Bound states of a waveguide junction with four leads

· · ← A B · · ·
· · · C D · · ↑
· · E F G H I J
· K L · M · · ↓
← N O · · · · ·

The lettered columns are 2, 1, 2, 2, 1, 1 and 1 wide, and the rows, from the top, 2, 1, 2, 2 and 2 high. Each arrow continues its row or column to infinity. With hard walls, bound the eigenvalues λₙ of −∇² below the continuum.

Bounds are rounded outwards (lower ones down, upper ones up). Gaps and binding energies come from the printed numbers.

The leads are 1 and 2 wide, so the continuum's edge is π²/4 = 2.467401. Hersch's method gives each shared border its own number p, and adds p∫ψ² over that border to the energy on one side and −p∫ψ² on the other, which changes nothing in total. Each piece then separates into intervals with these Robin coefficients at their ends (∞ at walls), and λ₁ is at least the lowest piece's level. The table gives each interval's two coefficients and its ground state, with rounded constants and coordinates measured within the piece, and adds up the exact levels, each rounded down.

piece | x ends: ground state | y ends: ground state | level ≥
A | (1.29, 0.04): sin(0.601x + 0.44) | (−0.16, ∞): sin(0.668(2−y)) | 0.360 + 0.445 = 0.805
B | (−0.04, ∞): sin(0.759(2−x)) | (−0.33, ∞): sin(0.488(2−y)) | 0.576 + 0.238 = 0.814
C | (∞, 0.04): sin(0.810x) | (0, 0.16): cos(0.390y) | 0.656 + 0.151 = 0.807
D | (−0.04, ∞): sin(0.759(2−x)) | (−0.05, 0.33): cos(0.491y + 0.10) | 0.576 + 0.240 = 0.816
E | (∞, −1.23): sinh(0.850x) | (1.66, ∞): sin(1.25(2−y)) | −0.723 + 1.558 = 0.835
F | (1.23, −0.16): sin(0.439x + 0.34) | (∞, 0): sin(πy/4) | 0.192 + 0.616 = 0.808
G | (0.16, 1.28): sin(0.664(2−x) + 0.48) | (1.3, 0.05): sin(0.608y + 0.44) | 0.441 + 0.369 = 0.810
H | (−1.28, 1.28): exp(−1.28x) | (∞, ∞): sin(πy/2) | −1.639 + 2.467 = 0.828
I | (−1.28, 1.19): cosh(1.29(1−x) + 1.6) | (∞, ∞): sin(πy/2) | −1.659 + 2.467 = 0.808
J | (−1.19, ∞): sinh(0.769(1−x)) | (3.01, 3.01): sin(1.19y + 0.38) | −0.593 + 1.424 = 0.831
K | (∞, −0.64): sinh(0.471x) | (0.5, ∞): sin(1.01(2−y)) | −0.223 + 1.028 = 0.805
L | (0.64, ∞): sin(1.90(1−x)) | (−0.38, −1.66): cosh(1.67y − 0.23) | 3.595 − 2.778 = 0.817
M | (∞, ∞): sin(πx/2) | (∞, −1.3): sinh(1.28y) | 2.467 − 1.651 = 0.816
N | (1.29, 1.04): cos(0.906x − 0.96) | (∞, −0.5): y | 0.821
O | (−1.04, ∞): sinh(0.348(1−x)) | (∞, 0.38): sin(0.972y) | −0.121 + 0.944 = 0.823

The leads at A and N, with p = −1.29, have π²/4 − 1.29² ≥ 0.803 and the leads at J, with p = −3.01, have π² − 3.01² ≥ 0.809. So λ₁ ≥ 0.803.

Cutting off a lead 1.5 widths down with a Robin wall of coefficient κ leaves a tail that costs at least its threshold minus κ². So λₙ is at least the smaller of that and the cut region's n-th level, which finite elements bound by Lehmann–Goerisch. The same functions, with tails that decay at the rate κ, give upper bounds. Binding is the edge minus the upper bound.

n | widest lead's κ | lower | upper | binding/edge | gap/binding
1 | 1.259 | 0.880053 | 0.880060 | 64.3% | 0.00044%
2 | 0.9558 | 1.55345 | 1.55349 | 37.0% | 0.0044%
3 | 0.8489 | 1.74651 | 1.74655 | 29.2% | 0.0055%
4 | 0.4163 | 2.29390 | 2.29399 | 7.03% | 0.052%

Neumann cuts at the arrows' tails (Robin ones in narrower leads) leave level 5 at or above 2.547, so exactly four levels lie below the edge. The maps give the trial probabilities in percent (uncertified), with the sign of ψ, or ± where both signs matter.

n = 1, with under 1% in the leads:
 ·  · 14 11  ·  ·  ·
 ·  · 17 17  ·  ·  ·
 · <1 17 22  1 <1 <1
<1 <1  ·  1  ·  ·  ·
<1 <1  ·  ·  ·  ·  ·

n = 2, with 4% in the leads:
  ·   ·  <1  <1   ·   ·   ·
  ·   ·  <1  <1   ·   ·   ·
  ·  <1  <1  <1  <1  <1  <1
+33  +8   ·  <1   ·   ·   ·
+47  +8   ·   ·   ·   ·   ·

n = 3, with 3% in the leads:
  ·   · −27 −11   ·   ·   ·
  ·   ·  −4  ±2   ·   ·   ·
  ·  <1  +5 +38  +4  +1  <1
 <1  <1   ·  +5   ·   ·   ·
 <1  <1   ·   ·   ·   ·   ·

n = 4, with under 1% in the leads:
  ·   ·  ±2 −13   ·   ·   ·
  ·   ·  +9  −6   ·   ·   ·
  ·  +4 +44 ±13  −5  −2  <1
 <1  <1   ·  −2   ·   ·   ·
 <1  <1   ·   ·   ·   ·   ·